Choosing N-representability conditions beyond P, Q and G: 9 electrons in 7 orbitals of the methylthiyl radical with its C–S bond stretched to 2.30 Å

The methylthiyl radical (CH₃S, SMILES C[S]), with its C–S bond stretched from 1.79 to 2.30 Å. Its heavy atoms lie along y. Bond lengths in Å: C–H3 1.09. We keep 9 electrons in 7 atom-centred combinations of ROHF/6-31G* orbitals of the doublet, and freeze the other 16. They are 1 = s(S), 2 = sp(C→H3), 3 = s(H3), 4 = px(S), 5 = sp(C→S), 6 = p(S→C), 7 = pz(S).

H = Σ h_pq E_pq + ½ Σ (pq|rs)(E_pq E_rs − δ_qr E_ps), where E_pq = a_p†a_q + b_p†b_q, and a and b annihilate up and down electrons. Our bounds are for this finite model, defined by these rounded integrals, with h_pq = h_qp, (pq|rs) = (qp|rs) = (rs|pq) and all others zero. Repulsion integrals under 3 were replaced by their mean field. All energies are in millihartree.
h11 = −3665, h22 = −2817, h33 = −2295, h44 = −3153, h55 = −2890, h66 = −3354, h77 = −3181, h12 = 5, h13 = −2, h14 = 5, h15 = −42, h16 = −256, h17 = 13, h23 = −430, h24 = 8, h25 = −171, h26 = −2, h27 = 20, h34 = −2, h35 = −34, h36 = −20, h37 = −1, h45 = −1, h46 = 4, h56 = −144, h57 = 3, h67 = 12
(11|11) = 540, (11|22) = 200, (11|33) = 167, (11|44) = 469, (11|55) = 233, (11|66) = 465, (11|77) = 475, (22|22) = 799, (22|33) = 498, (22|44) = 210, (22|55) = 600, (22|66) = 257, (22|77) = 212, (33|33) = 822, (33|44) = 175, (33|55) = 365, (33|66) = 200, (33|77) = 176, (44|44) = 466, (44|55) = 244, (44|66) = 430, (44|77) = 419, (55|55) = 656, (55|66) = 312, (55|77) = 245, (66|66) = 523, (66|77) = 435, (77|77) = 477
(14|14) = 99, (16|16) = 83, (17|17) = 101, (23|23) = 14, (25|25) = 61, (35|35) = 6, (46|46) = 31, (47|47) = 26, (56|56) = 9, (67|67) = 32
(11|15) = 8, (11|16) = −27, (11|25) = 13, (11|26) = −4, (11|35) = 7, (11|56) = −8, (22|13) = −5, (22|15) = −19, (22|16) = 39, (22|17) = −4, (22|23) = 9, (22|24) = 6, (22|25) = 13, (22|26) = 4, (22|27) = 7, (22|56) = −15, (22|67) = −4, (33|13) = −8, (33|14) = −5, (33|15) = −9, (33|16) = 25, (33|17) = −9, (33|23) = 26, (33|24) = 3, (33|25) = 5, (33|26) = 5, (33|27) = 3, (33|35) = −22, (33|36) = −4, (33|46) = −4, (33|56) = −3, (33|57) = −3, (33|67) = −7, (44|15) = 3, (44|16) = 15, (44|25) = 13, (44|26) = −4, (44|35) = 7, (55|13) = −3, (55|15) = −18, (55|16) = 52, (55|23) = −13, (55|25) = 26, (55|35) = 13, (66|15) = 3, (66|16) = 52, (66|25) = 20, (66|26) = −3, (66|35) = 9, (66|56) = 10, (77|16) = 16, (77|25) = 13, (77|26) = −4, (77|35) = 7
(12|25) = −3, (14|46) = 18, (15|16) = −8, (16|25) = 5, (16|56) = 12, (17|25) = −4, (17|26) = −3, (17|67) = 18, (23|35) = −3, (25|26) = −5, (25|46) = −3, (25|56) = 5, (25|67) = −4

How cheaply can we bound the energy E of the lowest doublet to within 0.3? The variational 2-RDM (two-electron reduced density matrix) lower bound, or bootstrap, is a semidefinite program. Its unknowns are the one- and two-body moments (expectation values), and it minimizes ⟨H⟩ under conditions that the true state meets. The moments that it finds, the minimizer, need not be those of any state. They can be taken real, and averaged over spin rotations. For an open shell, averaging over rotations makes the program smaller but the bound weaker. We start with the sum rules ⟨N⟩ = 9, ⟨E_pq N⟩ = 9⟨E_pq⟩ and ⟨S²⟩ = ¾, and with ⟨O†O⟩ ≥ 0 for every O that removes two electrons (the P condition), adds two (Q) or moves one (G). At each step we try further conditions, going on to larger ones, up to a limit, if none gains much. We shortlist them by their results, and from that list keep the cheapest that meets the target, or else the cheapest that gains at least two thirds as much as the best.

For orbital 1, say, α1 = a1†a1, β1 = b1†b1, α1′ = 1 − α1, n1 = E11, m1 = 2 − n1, q1 = n1 − 1, S1 is its spin, and s1 projects on single occupation. A configuration lists the number of electrons in each orbital. The upper bound comes from a trial state, here the lowest doublet eigenvector, at −17368.986. Its main configurations, with their weights rounded down, are 2112111 39.8%, 2202111 17.9%, 2112021 11.4%, 2022111 10.5%, 2202021 6.5%, 2112201 6.0%. Numbers are computed in floating point unless they are called proved. Proved bounds are rounded outwards. Unproved energies and gains can be off by 1 in their last digit, as we round them so that they add up. Working uses the printed numbers, an expectation value given without working uses the unrounded moments, and a 0 may be a small number rounded.

Step 1. P, Q and G give −17374.185, which leaves a gap of 5.199. We show a few of the moments, rounded, in units of 10⁻⁴. We mostly pick ones that differ a lot from the trial state's, or that a test below depends on.
moment | meaning | trial state | minimizer
m4 | holes in px(S) | 9 | 208
q7 | excess electrons in pz(S) | 11 | 221
s7 | pz(S) singly occupied | 9976 | 9763
S5·S6 | spin correlation of sp(C→S) and p(S→C) | −5049 | −5133
S6·S7 | spin correlation of p(S→C) and pz(S) | 617 | 935
E72 | an electron from sp(C→H3) to pz(S) | −463 | −580
E52² | a pair from sp(C→H3) to sp(C→S) | −76 | −168
Against the trial state, the minimizer changes the terms of H that move no electrons by −7.75. Among the others, it saves most on moving an electron from sp(C→H3) to pz(S) (−0.62), then a pair from sp(C→H3) to sp(C→S) (−0.56), then a pair from px(S) to p(S→C) (−0.47).

Erdahl's T1 condition is ⟨O†O + OO†⟩ ≥ 0 for any sum O of products of three annihilators. The three-body terms cancel. T2 is like T1, but for products of a creator followed by two annihilators. The negative eigenvalues of the whole T1 matrix, over spin orbitals, add up to −1218 in those units, with most weight on products of the orbitals 567 (25%), 235 (10%), 236 (7%) and 237 (7%). Those of T2 add up to −6021, led by 6†56 (6%), 6†67 (6%), 7†56 (6%) and 5†56 (5%).

To find the numbered tests, we scan thousands of simple inequalities at the minimizer, and pick a few that it breaks, favouring short ones with a large estimated gain. For contrast, we sometimes add one that it meets.

(1) This tests the spins and occupations of sp(C→S), p(S→C) and pz(S) with the T2 operators u = a7†a5a6 and v = b7†b5a6, writing (u,v) for ⟨u†v + vu†⟩.
(u,u) = ⟨α5α6α7′ + α5′α6′α7⟩ = ⟨α7 + α5α6 − α5α7 − α6α7⟩ = 5110 + 42 − 2002 − 3127 = 23
(v,v) = ⟨β5α6β7′ + β5′α6′β7⟩ = ⟨β7 + β5α6 − β5β7 − α6β7⟩ = 5110 + 3464 − 2002 − 2503 = 4069
(u,v) = ⟨a5†b7†b5a7⟩ = 619
For O = 6u − v, (O,O) = 36(23) + 4069 − 12(619) = −2531, which is impossible. The trial state gives 1013.

(2) W = 5 S5·S6 − 3 S6·S7 vanishes unless p(S→C) has an unpaired electron. If only orbital 5 has one too, W ≥ −15/4, and if only 7 has, W ≥ −¾. If both have, W is ½ in the quartet and −4 or 3 in the doublets. So W ≥ −4 s6.
⟨4 s6 + 5 S5·S6 − 3 S6·S7⟩ = 4(6917) + 5(−5133) − 3(935) = −802, which is impossible. The trial state gives 421. Mixing in 802/1223 ≈ 66% of the trial state would repair it, so alone it can close at most that much of the gap.

T2′ extends T2 by letting each of its two squares add its own single annihilators, on any of the same orbitals, to O. Braces limit O to some orbitals. Three sets in braces give the orbitals for each of O's three factors. We can ask that a few orbitals have a positive reduced density matrix, with only the electron numbers and spins that the other orbitals can complete. Its higher moments are new unknowns, shared with any other condition on those orbitals.
A condition's cost is its number of Lagrange multipliers: one for an equation or inequality, and r(r + 1)/2 for each spin block with r rows, which makes 3724 for P, Q and G. Its least eigenvalue is that of its matrix at the current minimizer, in the moments' units, with a row for each distinct product of operators. Its gain is the rise in the bound when we add it and solve again. A density matrix has a row for each allowed state. Higher moments are chosen to make the least eigenvalue as large as possible, even where kept conditions share them.
To search for good orbitals for a type of condition, we estimate the gains of many choices, solve with up to three of the most promising, and list the best. Other candidates may just take the orbitals of a numbered test. In all we solve with 16 conditions, and list 9.
condition | cost | least eigenvalue | gain
(2) alone | 1 | – | 0.259
(1) with any coefficients | 3 | −69 | 0.209
density matrix of {5,6,7} | 104 | −16 | 1.112
T2′ on {5,6}†{7}{5,6} | 115 | −204 | 0.501
T1 on {2,3,5,7} | 220 | −22 | 0.562
T1 on {1,5}{2,3}{2,5,7} | 246 | −18 | 0.689
density matrices of all pairs | 315 | −0.25 | 0.006
T2′ on {5,6,7} | 606 | −206 | 0.659
density matrix of {4,5,6,7} | 847 | −4.9 | 1.836
We keep the density matrix of {4,5,6,7}, and the gap falls to 3.363.

Step 2.
moment | meaning | trial state | minimizer
S2·S3 | spin correlation of sp(C→H3) and s(H3) | −4312 | −4338
S2·S5 | spin correlation of sp(C→H3) and sp(C→S) | 148 | 284
S3·S5 | spin correlation of s(H3) and sp(C→S) | −160 | −302
E72 | an electron from sp(C→H3) to pz(S) | −463 | −593
E52² | a pair from sp(C→H3) to sp(C→S) | −76 | −163

The negative eigenvalues of T1 add up to −708, led by 235 (13%), 236 (12%), 237 (11%) and 567 (7%). Those of T2 add up to −3512, led by 5†23 (5%), 6†23 (4%), 2†23 (3%) and 2†25 (3%).

(3) This tests the amplitude for moving an electron from s(H3) to pz(S) with the T2 operators u = b2†a2a3, v = b2†a2a7 and w = b5†a3a5.
(u,u) = ⟨α2β2′α3 + α2′β2α3′⟩ = ⟨β2 − α2β2 + α2α3 − β2α3⟩ = 5603 − 2699 + 20 − 2912 = 12
(v,v) = ⟨α2β2′α7 + α2′β2α7′⟩ = ⟨β2 − α2β2 + α2α7 − β2α7⟩ = 5603 − 2699 + 2826 − 2835 = 2895
(w,w) = ⟨α3α5β5′ + α3′α5′β5⟩ = ⟨β5 + α3α5 − α3β5 − α5β5⟩ = 4509 + 1950 − 2151 − 1067 = 3241
(u,v) = ⟨a7†a3α2 − a7†a3β2⟩ = 107 − (−33) = 140
(u,w) = ⟨a2†b5†b2a5⟩ = −189
(v,w) = 0
For O = 19u − v + w, (O,O) = 361(12) + 2895 + 3241 − 38(140) + 38(−189) − 2(0) = −2034, which is impossible. The trial state gives 3589.

We solve with 14 conditions, and list 6.
condition | cost | least eigenvalue | gain
T2′ on {1,2} | 81 | 8.5 | 0.000
T2 on {2,5}†{2,5}{3,7} | 172 | −6.7 | 0.088
T2′ on {2,3,6}†{2}{2,3,5,6,7} | 781 | −19 | 0.408
T1 on {2,3}{1,2,5}{1,2,3,6,7} | 846 | −29 | 0.947
density matrix of {2,3,5,7} | 847 | −0.95 | 0.977
T1 on {2,3,5,6,7} | 875 | −35 | 0.924
We keep T1 on {2,3}{1,2,5}{1,2,3,6,7}, and the gap falls to 2.416.

Step 3. The unit is now 10⁻⁵.
moment | meaning | trial state | minimizer
m4 | holes in px(S) | 90 | 2249
q7 | excess electrons in pz(S) | 110 | 2313
s7 | pz(S) singly occupied | 99760 | 97555
E24 | an electron from px(S) to sp(C→H3) | −2213 | −3697
E61² | a pair from s(S) to p(S→C) | −1634 | −2146

The negative eigenvalues of T1 add up to −5880, led by 567 (12%), 234 (10%), 237 (9%) and 236 (8%). Those of T2 add up to −29561, led by 7†56 (4%), 6†23 (3%), 5†23 (3%) and 6†67 (3%).

(4) Let T = S1 + S4, the spin of s(S) and px(S), and R = S − T. They must couple to spin ½, so T·S = ½(S² + T² − R²) is 0 if T² = 0, and otherwise has these ranges: T² = ¾, −¼ to ¾; T² = 2, −½ to 1. So T² − T·S ≥ 0.
⟨T·R⟩ = ⟨S1·S2 + S1·S3 + S1·S5 + S1·S6 + S1·S7 + S2·S4 + S3·S4 + S4·S5 + S4·S6 + S4·S7⟩ = −26 + (−2) + (−172) + (−73) + 39 + 96 + 91 + (−143) + 126 + 26 = −38
With T·S = T² + T·R, ⟨T² − T·S⟩ = ⟨−T·R⟩ = 38, so it holds. The trial state gives 287.

We solve with 17 conditions, and list 8.
condition | cost | least eigenvalue | gain
(4) alone | 1 | – | 0.000
T2′ on {2,3,7}†{5,6}{5,6} | 259 | −246 | 0.012
T1 on {2}{2,3,5}{1,2,3,4,6,7} | 370 | −124 | 0.266
T2′ on {1,5,6} | 606 | −46 | 0.048
density matrix of {2,3,5,7} | 847 | −5.4 | 0.237
T1 on {1,2,4,5,6} | 875 | −183 | 0.268
T2 on {2,3,5,6,7}†{5,6}{1,2,5,6} | 2155 | −436 | 0.106
T1 on {1,2,5}{2,5,6}{1,3,4,5,6,7} | 2206 | −364 | 0.556
We keep T1 on {1,2,5}{2,5,6}{1,3,4,5,6,7}, and the gap falls to 1.860.

Step 4. The unit is now 10⁻⁴.
moment | meaning | trial state | minimizer
m4 | holes in px(S) | 9 | 163
q7 | excess electrons in pz(S) | 11 | 182
s7 | pz(S) singly occupied | 9976 | 9808
E24 | an electron from px(S) to sp(C→H3) | −221 | −319
E72 | an electron from sp(C→H3) to pz(S) | −463 | −552
Against the trial state, the minimizer changes the terms of H that move no electrons by −1.41. Among the others, it saves most on moving an electron from sp(C→H3) to pz(S) (−0.45), then an electron from px(S) to sp(C→H3) (−0.31), then a pair from s(S) to p(S→C) (−0.30).

The negative eigenvalues of T1 add up to −373, led by 237 (17%), 234 (12%), 567 (8%) and 235 (6%). Those of T2 add up to −1758, led by 7†56 (4%), 6†23 (3%), 3†23 (3%) and 2†23 (3%).

We solve with 19 conditions, and list 9.
condition | cost | least eigenvalue | gain
T1 on {2,3,4,5} | 220 | −12 | 0.018
T2′ on {1,5,6} | 606 | −0.94 | 0.004
density matrix of {2,5,6,7} | 847 | −0.51 | 0.437
T1 on {2,3,5,6}{2,3,5,6}{3,4,5,6,7} | 1514 | −27 | 0.210
T1 on {1,2,3,4,5,7} | 2695 | −23 | 0.283
T2′ on {1,5,6,7} | 2928 | −7.6 | 0.084
T2′ on {2,3,5,6,7}†{3,5,6}{2,3,5,6} | 4120 | −30 | 0.113
all of T1 | 6958 | −43 | 0.799
T2′ on {2,3,5,6,7}†{2,5,6}{1,2,3,6,7} | 11983 | −39 | 0.551
We keep all of T1, and the gap falls to 1.061.

Step 5.
moment | meaning | trial state | minimizer
m4 | holes in px(S) | 9 | 131
q7 | excess electrons in pz(S) | 11 | 140
S4·S6 | spin correlation of px(S) and p(S→C) | 0 | 9
S4·S7 | spin correlation of px(S) and pz(S) | 0 | 4
E61 | an electron from s(S) to p(S→C) | 301 | 314

The negative eigenvalues of T2 add up to −630, led by 3†23 (5%), 2†23 (5%), 6†23 (4%) and 1†17 (3%).

(5) While px(S) holds one electron, the other orbitals have spin 0 or 1, to make ½ in all. Then S4·S = ½(S² + S4² − (S − S4)²) is ¾ or −¼. So S4·S ≤ ¾ s4.
⟨S4·S⟩ = ⟨¾ s4 + S1·S4 + S2·S4 + S3·S4 + S4·S5 + S4·S6 + S4·S7⟩ = ¾(126) + 2 + 0 + 0 + (−1) + 9 + 4 = 108.5
⟨¾ s4 − S4·S⟩ = ¾(126) − 108.5 = −14, which is impossible. The trial state gives 4.4. So alone it can close at most 14/18.4 ≈ 76% of the gap.

Doublet or quartet limits O to that spin. Three-positivity is ⟨O†O⟩ ≥ 0 for every O with terms of degree one and three, with the three-body moments as new unknowns.
We solve with 12 conditions, and list 9.
condition | cost | least eigenvalue | gain
(5) alone | 1 | – | 0.042
density matrices of all pairs | 315 | 0.02 | 0.000
density matrix of {1,5,6,7} | 847 | −0.18 | 0.233
density matrices of {1,2,5,6} and {1,5,6,7} | 1694 | −0.20 | 0.291
T2′ on {1,3,5,6}†{1,5,6}{2,5,7} | 3768 | −4.4 | 0.059
three-positivity on {1,5,6,7} | 5732 | −6.9 | 0.217
quartet T2 on {1,2,3,5,6,7}†{1,3,4,5,6,7}{2,3,4,5,6,7} | 8001 | −5.5 | 0.171
T2′ on {2,3,5,6,7}†{2,5,6}{1,2,3,6,7} | 11983 | −17 | 0.334
T2′ on {1,2,3,4,5,6}†{1,2,3,5,6}{1,2,3,5,7} | 27966 | −17 | 0.432
We keep the density matrices of {1,2,5,6} and {1,5,6,7}, and the gap falls to 0.770.

Step 6.
moment | meaning | trial state | minimizer
m4 | holes in px(S) | 9 | 153
q7 | excess electrons in pz(S) | 11 | 164
s7 | pz(S) singly occupied | 9976 | 9822
E61 | an electron from s(S) to p(S→C) | 301 | 304
E72 | an electron from sp(C→H3) to pz(S) | −463 | −505

The negative eigenvalues of T2 add up to −409, led by 3†23 (8%), 2†23 (8%), 6†23 (5%) and 5†23 (4%).

We solve with 8 conditions, and list 6.
condition | cost | least eigenvalue | gain
density matrices of all pairs | 315 | 0.02 | 0.000
density matrices of {1,2,3}, {1,2,4}, {2,3,4} and {2,3,7} | 416 | −0.84 | 0.010
density matrix of {2,5,6,7} | 847 | −0.15 | 0.241
three-positivity on {2,5,6,7} | 5732 | −1.5 | 0.109
T2′ on {1,2,3,4,5,6}†{1,2,3,5,6}{1,2,3,5,7} | 27966 | −14 | 0.258
T2 on {1,2,3,5,6,7}†{1,2,3,4,5,6,7}{1,2,3,4,5,6,7} | 51366 | −21 | 0.264
We keep the density matrix of {2,5,6,7}, and the gap falls to 0.529.

Step 7.
moment | meaning | trial state | minimizer
m4 | holes in px(S) | 9 | 278
q7 | excess electrons in pz(S) | 11 | 287
s7 | pz(S) singly occupied | 9976 | 9701
E61 | an electron from s(S) to p(S→C) | 301 | 303
E72 | an electron from sp(C→H3) to pz(S) | −463 | −503
Against the trial state, the minimizer changes the terms of H that move no electrons by −0.45. Among the others, it saves most on moving an electron from sp(C→H3) to pz(S) (−0.22), then an electron from s(S) to p(S→C) (−0.11), then an electron from px(S) to sp(C→H3) (−0.09).

The negative eigenvalues of T2 add up to −324, led by 3†23 (9%), 2†23 (9%), 6†23 (5%) and 2†33 (4%).

condition | cost | least eigenvalue | gain
density matrices of all pairs | 315 | 0.04 | 0.000
three-positivity on {2,3,5,6,7} | 21330 | −15 | 0.178
all of T2′ | 74781 | −44 | 0.442
We keep all of T2′, and the gap falls to 0.087.

These seven additions cost 88179, and meet the target. Leaving out each addition in turn would lose 0.004, 0.000, 0.000, 0.001, 0.018, 0.013 and 0.442. So all of T1, the costliest that the target can spare, could now be dropped, which would save 6958 and leave a gap of 0.088. For comparison, P, Q and G would leave 1.437 with all of T1 at a cost of 6958, or 0.115 with all of T2′ at a cost of 74781.

For the member of the multiplet with Sz = S, which S₊ annihilates, instead of the average over rotations, P, Q and G alone would cost 10675 and leave an energy gap of 2.507.

For the conditions that we kept, the Lagrange multipliers write H as a constant plus terms with nonnegative expectation values (a sum-of-squares certificate, too long to print). Rounding them and the trial state, checking in exact arithmetic and rounding the result outwards proves −17369.073 ≤ E ≤ −17368.985.
Evaluating the certificate in the trial state shows where the remaining gap is, rounded so as to add up: 0.002 in P, 0.004 in Q, 0.017 in G, 0.002 in the density matrix of {4,5,6,7}, 0.003 in all of T1, 0.003 in the density matrices of {1,2,5,6} and {1,5,6,7}, 0.008 in the density matrix of {2,5,6,7} and 0.048 in all of T2′. The other conditions have under 0.001 each.